Temple and Schur bounds for Cu₄ as a butterfly

All 4 sites are Cu²⁺ (s = 1/2). H = Σ J Sᵢ·Sⱼ over 5 bonds (model values, cm⁻¹):
J = 100 on 1–2
J = 20 on 2–3
J = 10 on 1–3, 2–4
J = −10 on 1–4
Bound E(S), the lowest energy of total spin S, and find the ground state's spin.

Bounds are rounded outwards (lower ones down, upper ones up), and the squared elements w and the terms of Schur's sum are rounded up. Errors and differences come from the printed numbers.

With S(…) summing spins, H is H₀ = 100 S₁·S₂ + 10 S(1,2)·S₃ plus V = −10 S₁·S₄ + 10 S₂·S₃ + 10 S₂·S₄. If S(1,2) and S(1,2,3) have spins a and b, H₀ has Kambe's levels ε = 45 a(a+1) + 5 b(b+1) − 78.75. Piece by piece,
  10 S₂·S(3,4) ≥ −10×(1/2)×(1 + 1) = −10
  −10 S₁·S₄ ≥ −10×(1/2)×(1/2) = −2.5
So V ≥ −10 − 2.5 = −12.5.

By Weyl, a sector's nth level is at least its nth ε − 12.5; ρ is this bound for n = 2. Its first Kambe state has ⟨H⟩ = η ≥ E, where each bond of V adds J × projection factors × the dot product of the groups it joins. V's squared elements w to other states follow from 6j symbols, and only nonzero ones are listed. Temple gives E ≥ η − Σw/(ρ − η) if η < ρ. The Schur complement gives E ≥ L if L < ρ and Σ w/(ε − 12.5 − L) ≤ η − L.

S = 1, 3 multiplets: (a, b) = (0, 1/2) at ε = −75, (1, 1/2) at 15, (1, 3/2) at 30.
  η = −75 + 0 + 0 + 0 = −75, and ρ = 2.5.
  To (1, 1/2) at 15: w = (−10 − 3×10 − 10)²×1/48 < 52.09
  To (1, 3/2) at 30: w = (−10 − 10)²×1/6 < 66.67
  Temple: E ≥ −75 − 118.76/77.5 ≥ −76.54.
  Schur: L = −76.38 works, as 52.09/78.88 + 66.67/93.88 ≤ 0.661 + 0.711 = 1.372 ≤ 1.38.

S = 0, 2 multiplets: (a, b) = (0, 1/2) at ε = −75, (1, 1/2) at 15.
  η = −75 + 0 + 0 + 0 = −75, and ρ = 2.5.
  To (1, 1/2) at 15: w = (−10 + 10 − 10)²×3/16 = 18.75
  Temple: E ≥ −75 − 18.75/77.5 ≥ −75.25.
  Schur: L = −75.25 works, as 18.75/77.75 ≤ 0.242 ≤ 0.25.

Diagonalization certifies −76.218 ≤ E(1) ≤ −76.217. Errors from that upper end, relative to η − E ≈ −75 + 76.217 = 1.217, with Schur and Ritz keeping the lowest Kambe states exactly:
  Weyl: ≥ −87.5 (927%)
  Temple: ≥ −76.54 (27%)
  1 state: ≥ −76.38 (13%), ≤ −75 (100%)
  2 states: ≥ −76.315 (8.1%), ≤ −75.60 (51%)

For other spins Weyl gives E(2) ≥ 17.5 from (1, 3/2). So S = 1 is lowest, by between −75.25 + 76.217 = 0.967 and −75 + 76.218 = 1.218 cm⁻¹.